Choosing N-representability conditions beyond P, Q and G: 8 electrons in 7 orbitals of the cation [CH2+]NSF

The cation CH₃FNS⁺ (SMILES [CH2+]NSF). Bond lengths in Å: C–N 1.29; C–H5 1.08. We keep 8 electrons in 7 localized RHF/6-31G orbitals, and freeze the other 32. Filled in the mean field: 1 = σ(C–N), 2 = σ(C–H5), 3 = π(C–N), 4 = p(S). Empty: 5 = π*(C–N), 6 = σ*(C–H5), 7 = σ*(C–N).

H = Σ h_pq E_pq + ½ Σ (pq|rs)(E_pq E_rs − δ_qr E_ps), where E_pq = a_p†a_q + b_p†b_q, and a and b annihilate up and down electrons. Our bounds are for this finite model, defined by these rounded integrals, with h_pq = h_qp, (pq|rs) = (qp|rs) = (rs|pq) and all others zero. Repulsion integrals under 12 were replaced by their mean field. All energies are in millihartree.
h11 = −4582, h22 = −3594, h33 = −3640, h44 = −2522, h55 = −3262, h66 = −2590, h77 = −3193, h12 = −129, h16 = −46, h17 = 96, h26 = −330, h27 = −122, h34 = −52, h35 = 86, h45 = 184, h67 = −33
(11|11) = 818, (11|22) = 417, (11|33) = 579, (11|44) = 245, (11|55) = 530, (11|66) = 403, (11|77) = 720, (22|22) = 713, (22|33) = 344, (22|44) = 189, (22|55) = 452, (22|66) = 649, (22|77) = 455, (33|33) = 548, (33|44) = 256, (33|55) = 474, (33|66) = 329, (33|77) = 542, (44|44) = 489, (44|55) = 229, (44|66) = 183, (44|77) = 235, (55|55) = 522, (55|66) = 425, (55|77) = 540, (66|66) = 653, (66|77) = 436, (77|77) = 696
(12|12) = 14, (13|13) = 69, (15|15) = 24, (16|16) = 14, (17|17) = 162, (25|25) = 37, (26|26) = 158, (27|27) = 27, (35|35) = 135, (37|37) = 29, (45|45) = 18, (56|56) = 21, (57|57) = 41, (67|67) = 23
(11|17) = −63, (11|26) = 99, (11|27) = 41, (11|35) = −47, (11|45) = −45, (22|12) = 18, (22|16) = 23, (22|17) = 85, (22|26) = 15, (22|34) = −19, (22|35) = 97, (22|45) = −48, (33|17) = −75, (33|26) = 64, (33|27) = 27, (33|35) = −90, (33|45) = −34, (44|17) = −26, (44|34) = 12, (44|35) = −39, (44|45) = 48, (55|17) = 20, (55|26) = 99, (55|27) = 12, (55|35) = 25, (55|45) = −50, (66|16) = 18, (66|17) = 80, (66|26) = −30, (66|34) = −17, (66|35) = 85, (66|45) = −44, (77|17) = −28, (77|26) = 111, (77|27) = 27, (77|35) = −20, (77|45) = −49
(12|16) = 12, (12|17) = 13, (12|27) = 15, (12|67) = 14, (13|25) = 17, (13|37) = −14, (13|57) = 45, (15|37) = 25, (16|27) = 12, (16|67) = 16, (17|26) = 35, (17|34) = −16, (17|35) = 113, (17|45) = −13, (23|25) = 20, (23|56) = 13, (25|36) = 13, (25|56) = 24, (25|57) = 16, (26|35) = 31, (26|45) = −16, (26|67) = −12, (27|67) = 20, (34|35) = −21, (35|45) = −16

How cheaply can we bound the energy E of the lowest singlet to within 1? The variational 2-RDM (two-electron reduced density matrix) lower bound, or bootstrap, is a semidefinite program. Its unknowns are the one- and two-body moments (expectation values), and it minimizes ⟨H⟩ under conditions that the true state meets. The moments that it finds, the minimizer, need not be those of any state. They can be taken real, and averaged over spin rotations and the changes of orbitals' signs that leave H unchanged. We start with the sum rules ⟨N⟩ = 8, ⟨E_pq N⟩ = 8⟨E_pq⟩ and ⟨S²⟩ = 0, and with ⟨O†O⟩ ≥ 0 for every O that removes two electrons (the P condition), adds two (Q) or moves one (G). At each step we try further conditions, going on to larger ones, up to a limit, if none gains much. We shortlist them by their results, and from that list keep the cheapest that meets the target, or else the cheapest that gains at least two thirds as much as the best.

For orbital 1, say, α1 = a1†a1, β1 = b1†b1, α1′ = 1 − α1, n1 = E11, m1 = 2 − n1, S1 is its spin, and z1, s1 and d1 project on zero, single and double occupation. A configuration lists the number of electrons in each orbital. The upper bound comes from a truncated configuration-interaction (CI) trial state, here multireference CISD (up to two electrons moved from 2222000, 2202200 or 1212101), at −18224.07. Its main configurations, with their weights rounded down, are 2222000 94.7%, 2202200 2.3%, 1212101 0.83%, 2022020 0.69%, 2212100 0.44%, 0222002 0.27%. We build several such states with the help of full CI, which is affordable here, and pick one with a small error. Full CI also guides the search, by showing how much is left to gain. Numbers are computed in floating point unless they are called proved. Proved bounds are rounded outwards. Unproved energies and gains can be off by 1 in their last digit, as we round them so that they add up. Working uses the printed numbers, an expectation value given without working uses the unrounded moments, and a 0 may be a small number rounded.

Step 1. P, Q and G give −18230.00, which leaves a gap of 5.93. We show a few of the moments, rounded, in units of 10⁻⁴. We mostly pick ones that differ a lot from the trial state's, or that a test below depends on.
moment | meaning | trial state | minimizer
d7 | σ*(C–N) doubly occupied | 33 | 43
n5 | electrons in π*(C–N) | 696 | 791
m1n7 | holes in σ(C–N) times electrons in σ*(C–N) | 212 | 252
m2m3 | holes in σ(C–H5) times holes in π(C–N) | 25 | 146
m3n7 | holes in π(C–N) times electrons in σ*(C–N) | 106 | 146
S3·S7 | spin correlation of π(C–N) and σ*(C–N) | 20 | 29
E62² | a pair from σ(C–H5) to σ*(C–H5) | −1679 | −1876
Against the trial state, the minimizer changes the terms of H that move no electrons by +9.6. Among the others, it saves most on moving a pair from σ(C–H5) to σ*(C–H5) (−3.1), then two electrons from σ(C–N) and π(C–N) to π*(C–N) and σ*(C–N) (−2.5), then a pair from π(C–N) to π*(C–N) (−2.3).
With K = n5 + n6 + n7 electrons excited, ⟨K(K − 1)⟩/⟨K⟩ would be 1 for double excitations alone. It is 1.00 in the trial state and 1.35 in the minimizer, whose excitations come in larger bunches.

To find the numbered tests, we scan thousands of simple inequalities at the minimizer, and pick a few that it breaks, favouring short ones with a large estimated gain. For contrast, we sometimes add one that it meets.

(1) An odd number of electrons in σ(C–N), π(C–N) and σ*(C–N) leaves a net spin. With Y = m1 + m3 − n7 − 1 and T = S1 + S3 + S7, Y + 2Tz is odd, so its square is at least 1, and averaging over rotations gives 3Y² + 4T² ≥ 3.
⟨Y²⟩ = ⟨1 − m1 − m3 + 3 n7 + 2 z1 + 2 z3 + 2 d7 + 2 m1m3 − 2 m1n7 − 2 m3n7⟩ = 10000 − 173 − 742 + 3(176) + 2(38) + 2(291) + 2(43) + 2(113) − 2(252) − 2(146) = 9787
⟨T²⟩ = ⟨¾ s1 + ¾ s3 + ¾ s7 + 2 S1·S3 + 2 S1·S7 + 2 S3·S7⟩ = ¾(97) + ¾(159) + ¾(90) + 2(−43) + 2(−58) + 2(29) = 115.5
⟨3Y² + 4T² − 3⟩ = 3(9787) + 4(115.5) − 30000 = −177, which is impossible. The trial state gives 40.

(2) The spin of π(C–N) can couple to σ*(C–N) only while that holds one electron, and S3·S7 is −¾ in a singlet and ¼ in a triplet. So S3·S7 ≤ ¼ s7.
⟨¼ s7 − S3·S7⟩ = ¼(90) − 29 = −6.5, which is impossible. The trial state gives 3.4. Mixing in 6.5/9.9 ≈ 66% of the trial state would repair it, so alone it can close at most that much of the gap.

(3) W = 3 S1·S7 + 2 S5·S7 vanishes unless σ*(C–N) has an unpaired electron. If only orbital 1 has one too, W ≥ −9/4, and if only 5 has, W ≥ −3/2. If both have, W is 5/4 in the quartet and −5/4 ± ½√7 in the doublets. So, rounding down, W ≥ −(21/8) s7.
⟨(21/8) s7 + 3 S1·S7 + 2 S5·S7⟩ = (21/8)(90) + 3(−58) + 2(−49) ≈ −36, which is impossible. The trial state gives 14.7. So alone it can close at most 36/50.7 ≈ 71% of the gap.

Erdahl's T1 condition is ⟨O†O + OO†⟩ ≥ 0 for any sum O of products of three annihilators. The three-body terms cancel. T2 is like T1, but for products of a creator followed by two annihilators. Braces limit O to some orbitals. Three sets in braces give the orbitals for each of O's three factors. Doublet or quartet limits O to that spin. We can ask that a few orbitals have a positive reduced density matrix, with only the electron numbers and spins that the other orbitals can complete. Its higher moments are new unknowns, shared with any other condition on those orbitals.
A condition's cost is its number of Lagrange multipliers: one for an equation or inequality, and r(r + 1)/2 for each spin block with r rows, which makes 3724 for P, Q and G. Its least eigenvalue is that of its matrix at the current minimizer, in the moments' units, with a row for each distinct product of operators. Its gain is the rise in the bound when we add it and solve again. A density matrix has a row for each allowed state. Higher moments are chosen to make the least eigenvalue as large as possible, even where kept conditions share them.
To search for good orbitals for a type of condition, we estimate the gains of many choices, solve with up to three of the most promising, and list the best. Other candidates may just take the orbitals of a numbered test. In all we solve with 18 conditions, and list 10.
condition | cost | least eigenvalue | gain
(3) alone | 1 | – | 0.17
(2) alone | 1 | – | 0.05
(1) for every choice of orbitals | 35 | – | 0.20
density matrix of {1,3,7} | 105 | −1.0 | 0.36
density matrix of {2,3,6} | 105 | −1.9 | 0.97
(3) for every choice of orbitals | 210 | – | 0.24
doublet T2 on {2,3,5,7}†{6}{2,5,6} | 210 | −24 | 0.79
T1 on {2,3,5,6} | 220 | −26 | 1.28
quartet T2 on {2,3,5,6} | 300 | −25 | 1.83
quartet T1 | 630 | −9.4 | 0.44
We keep T1 on {2,3,5,6}, and the gap falls to 4.65.

Step 2.
moment | meaning | trial state | minimizer
d6 | σ*(C–H5) doubly occupied | 73 | 82
z1 | σ(C–N) empty | 31 | 38
m2m3 | holes in σ(C–H5) times holes in π(C–N) | 25 | 115
m2n7 | holes in σ(C–H5) times electrons in σ*(C–N) | 11 | 106
E51E73 | electrons from σ(C–N) to π*(C–N) and from π(C–N) to σ*(C–N) | 206 | 81
⟨K(K − 1)⟩/⟨K⟩ is 1.34, against 1.00 in the trial state.

(4) The spin of σ(C–N) can't pair fully with π(C–N) and σ*(C–N) at once. They have spin j ≤ 1, and its product with a spin ½ is at least −(j + 1)/2. So S1·(S3 + S7) ≥ −s1.
⟨s1 + S1·S3 + S1·S7⟩ = 97 + (−48) + (−59) = −10, which is impossible. The trial state gives 6.

(5) An odd number of electrons in π*(C–N) leaves a net spin. With Y = n5 − 1 and T = S5 + 2 S6, Y + 2Tz is odd, so 3Y² + 4T² ≥ 3.
⟨Y²⟩ = ⟨1 − n5 + 2 d5⟩ = 10000 − 786 + 2(306) = 9826
⟨T²⟩ = ⟨¾ s5 + 3 s6 + 4 S5·S6⟩ = ¾(175) + 3(24) + 4(−24) ≈ 107
⟨3Y² + 4T² − 3⟩ = 3(9826) + 4(107) − 30000 = −94, which is impossible. The trial state gives 106. So alone it can close at most 94/200 ≈ 47% of the gap.

(6) Let T = S2 + S3 + S4, the spin of σ(C–H5), π(C–N) and p(S), and X = s3 − s2 − s4. If just 3 is singly occupied, X = 1 and a spin is left over, so T² ≥ ¾. Otherwise X ≤ 0. So T² ≥ ¾X.
⟨T² − ¾X⟩ = ⟨(3/2) s2 + (3/2) s4 + 2 S2·S3 + 2 S2·S4 + 2 S3·S4⟩ = (3/2)(23) + (3/2)(32) + 2(−19) + 2(1) + 2(−19) = 8.5, so it holds. The trial state gives 24.1.

We solve with 18 conditions, and list 10.
condition | cost | least eigenvalue | gain
(5) alone | 1 | – | 0.04
(5) for every choice of orbitals | 42 | – | 0.04
quartet T2 on {1,5,7} | 45 | −9.8 | 0.34
(4) for every choice of orbitals | 105 | – | 0.31
density matrix of {1,5,7} | 105 | −0.78 | 0.43
density matrix of {1,3,7} | 105 | −0.92 | 0.34
T1 on {1,2,6,7} | 220 | −16 | 0.83
quartet T2 on {2,3,5,6} | 300 | −10 | 0.59
T2 on {1,2,7}†{1,7}{3,5} | 378 | −14 | 0.78
quartet T1 | 630 | −9.7 | 0.47
We keep T1 on {1,2,6,7}, and the gap falls to 3.82.

Step 3.
moment | meaning | trial state | minimizer
d7 | σ*(C–N) doubly occupied | 33 | 47
n5 | electrons in π*(C–N) | 696 | 779
m2n5 | holes in σ(C–H5) times electrons in π*(C–N) | 55 | 149
S3·S7 | spin correlation of π(C–N) and σ*(C–N) | 20 | 27
E51E73 | electrons from σ(C–N) to π*(C–N) and from π(C–N) to σ*(C–N) | 206 | 119
⟨K(K − 1)⟩/⟨K⟩ is 1.32, against 1.00 in the trial state.

(7) W = 3 S1·S7 − 5 S3·S7 vanishes unless σ*(C–N) has an unpaired electron. If only orbital 1 has one too, W ≥ −9/4, and if only 3 has, W ≥ −5/4. If both have, W is −½ in the quartet and −3 or 4 in the doublets. So W ≥ −3 s7.
⟨3 s7 + 3 S1·S7 − 5 S3·S7⟩ = 3(85) + 3(−57) − 5(27) = −51, which is impossible. The trial state gives 16.7.

We solve with 25 conditions, and list 12.
condition | cost | least eigenvalue | gain
density matrix of {1,3,7} | 105 | −0.80 | 0.19
density matrix of {2,3,7} | 105 | −1.7 | 0.35
(7) for every choice of orbitals | 210 | – | 0.10
quartet T1 on {1,2,3,5,6,7} | 210 | −9.3 | 0.37
T1 on {1,3,5,7} | 220 | −11 | 0.30
quartet T2 on {1,2,5,7} | 300 | −13 | 0.38
T2 on {1,2,7}†{1,7}{3,5} | 378 | −14 | 0.45
quartet T1 | 630 | −9.8 | 0.46
doublet T2 on {1,2,7}†{3,5}{1,2,7} | 666 | −17 | 0.34
T1 on {1,2,3,5,7} | 875 | −19 | 0.80
density matrices of {1,2,3,7} and {1,2,5,7} | 1804 | −0.55 | 1.16
quartet T2 on {1,2,3,7}†{1,3,5,6,7}{2,3,5,6,7} | 1830 | −19 | 1.06
We keep T1 on {1,2,3,5,7}, and the gap falls to 3.02.

Step 4.
moment | meaning | trial state | minimizer
n5 | electrons in π*(C–N) | 696 | 762
m2n6 | holes in σ(C–H5) times electrons in σ*(C–H5) | 312 | 343
m2n7 | holes in σ(C–H5) times electrons in σ*(C–N) | 11 | 74
m3n6 | holes in π(C–N) times electrons in σ*(C–H5) | 24 | 65
E71E53 | electrons from σ(C–N) to σ*(C–N) and from π(C–N) to π*(C–N) | −1656 | −1708
Against the trial state, the minimizer changes the terms of H that move no electrons by +6.1. Among the others, it saves most on moving two electrons from σ(C–N) and π(C–N) to π*(C–N) and σ*(C–N) (−1.4), then a pair from π(C–N) to π*(C–N) (−1.2), then a pair from σ(C–H5) to σ*(C–H5) (−0.8).
⟨K(K − 1)⟩/⟨K⟩ is 1.22, against 1.00 in the trial state.

(8) This tests the amplitude for moving two electrons from σ(C–H5) and σ*(C–H5) to σ(C–N) and σ*(C–N) with the T1 operators u = a1a3a7, v = a2a3a6 and w = a3a6a7, writing (u,v) for ⟨u†v + vu†⟩.
(u,u) = ⟨α1α3α7 + α1′α3′α7′⟩ = ⟨½ n7 + ¼ m1m3 − ¼ m1n7 − ¼ m3n7 + ⅓ S1·S3 + ⅓ S1·S7 + ⅓ S3·S7⟩ = ½(178) + ¼(100) − ¼(232) − ¼(124) + ⅓(−39) + ⅓(−57) + ⅓(23) ≈ 0.7
(v,v) = ⟨α2α3α6 + α2′α3′α6′⟩ = ⟨½ n6 + ¼ m2m3 − ¼ m2n6 − ¼ m3n6 + ⅓ S2·S3 + ⅓ S2·S6 + ⅓ S3·S6⟩ = ½(181) + ¼(85) − ¼(343) − ¼(65) + ⅓(−15) + ⅓(−7) + ⅓(3) ≈ 3.4
(w,w) = ⟨α3α6α7 + α3′α6′α7′⟩ = ⟨½ m3 − ¼ m3n6 − ¼ m3n7 + ¼ n6n7 + ⅓ S3·S6 + ⅓ S3·S7 + ⅓ S6·S7⟩ = ½(704) − ¼(65) − ¼(124) + ¼(47) + ⅓(3) + ⅓(23) + ⅓(−3) ≈ 324
(u,v) = ⟨a1†a7†a6a2⟩ = ⟨⅙ E12E76 − ⅙ E72E16⟩ = ⅙(−18) − ⅙(−3) = −2.5
(u,w) = ⟨a6†a1α3′ − a6†a1α7⟩ = ⟨⅙ E61m3 − ⅙ E61n7 + ⅙ E63E31 + ⅙ E71E67⟩ = ⅙(−7) − ⅙(2) + ⅙(−16) + ⅙(−2) = −4.5
(v,w) = ⟨−a7†a2α3′ + a7†a2α6⟩ = ⟨−⅙ E72m3 + ⅙ E72n6 − ⅙ E73E32 − ⅙ E62E76⟩ = −⅙(110) + ⅙(1) − ⅙(55) − ⅙(2) ≈ −27.7
For O = 15u + 12v + w, (O,O) = 225(0.7) + 144(3.4) + 324 + 360(−2.5) + 30(−4.5) + 24(−27.7) ≈ −729, which is impossible. The trial state gives 326. So alone it can close at most 729/1055 ≈ 69% of the gap.

We solve with 18 conditions, and list 8.
condition | cost | least eigenvalue | gain
(8) alone | 1 | – | 0.04
density matrix of {2,3,7} | 105 | −1.2 | 0.23
quartet T2 on {2,3,5,6} | 300 | −7.5 | 0.23
T2 on {1,2,3}†{2,3}{5,6} | 378 | −5.3 | 0.18
T1 on {2,3,4,5,6,7} | 2695 | −11 | 0.63
quartet T2 on {1,2,4,5,7}†{1,3,5,6,7}{2,3,5,6,7} | 2850 | −13 | 0.61
T2 on {1,2,3,7}†{3,5}{1,2,4,5,7} | 3592 | −13 | 0.52
T1 on {2,3,5,6,7}{2,3,5,6,7}{1,3,4,5,6,7} | 4560 | −13 | 1.14
We keep T1 on {2,3,5,6,7}{2,3,5,6,7}{1,3,4,5,6,7}, and the gap falls to 1.88.

Step 5.
moment | meaning | trial state | minimizer
m3 | holes in π(C–N) | 656 | 693
n5 | electrons in π*(C–N) | 696 | 743
m2n7 | holes in σ(C–H5) times electrons in σ*(C–N) | 11 | 51
E53² | a pair from π(C–N) to π*(C–N) | −3049 | −3135
E71² | a pair from σ(C–N) to σ*(C–N) | −1072 | −1130

T2′ extends T2 by letting each of its two squares add its own single annihilators, on any of the same orbitals, to O.
We solve with 10 conditions, and list 7.
condition | cost | least eigenvalue | gain
quartet T1 | 630 | −0.14 | 0.00
density matrix of {1,2,6,7} | 902 | −0.14 | 0.22
T1 on {1,2,3,4,5,7} | 2695 | −3.7 | 0.15
T1 on {2,3,4,5,6,7} | 2695 | −2.3 | 0.02
all of T1 | 6958 | −4.8 | 0.41
T2′ on {1,2,3,5,7} | 10455 | −7.9 | 0.31
quartet T2 | 10878 | −5.9 | 0.55
The last addition has cut the gain of T1 on {2,3,4,5,6,7} from 0.63 to 0.02. We keep all of T1, and the gap falls to 1.47.

Step 6.
moment | meaning | trial state | minimizer
m3 | holes in π(C–N) | 656 | 685
n5 | electrons in π*(C–N) | 696 | 732
m2n7 | holes in σ(C–H5) times electrons in σ*(C–N) | 11 | 37
E53² | a pair from π(C–N) to π*(C–N) | −3049 | −3111
E71E53 | electrons from σ(C–N) to σ*(C–N) and from π(C–N) to π*(C–N) | −1656 | −1694

condition | cost | least eigenvalue | gain
quartet T1 | 630 | 0 | 0.00
density matrices of {1,3,5,6} and {1,3,5,7} | 1804 | −0.08 | 0.15
quartet T2 | 10878 | −3.2 | 0.23
T2 on {1,2,3,4,5,6,7}†{1,3,5,7}{1,2,3,4,5,7} | 30051 | −5.5 | 0.34
all of T2 | 69874 | −8.6 | 1.00
We keep all of T2, and the gap falls to 0.47.

These six additions cost 82707, and meet the target. Leaving out each addition in turn would lose 0.00, 0.00, 0.00, 0.00, 0.00 and 1.00. So all of T1, the costliest that the target can spare, could now be dropped, which would save 6958 and leave a gap of 0.47. For comparison, P, Q and G would leave 1.47 with all of T1 at a cost of 6958, or 0.47 with all of T2′ at a cost of 74781.

For the conditions that we kept, the Lagrange multipliers write H as a constant plus terms with nonnegative expectation values (a sum-of-squares certificate, too long to print). Rounding them and the trial state, checking in exact arithmetic and rounding the result outwards proves −18224.55 ≤ E ≤ −18224.07.
Evaluating the certificate in the trial state shows where the remaining gap is, rounded so as to add up: 0.02 in P, 0.01 in Q, 0.12 in G and 0.32 in all of T2. The other conditions have under 0.01 each. Full CI gives −18224.43, so 0.36 of the gap is the trial state's own error.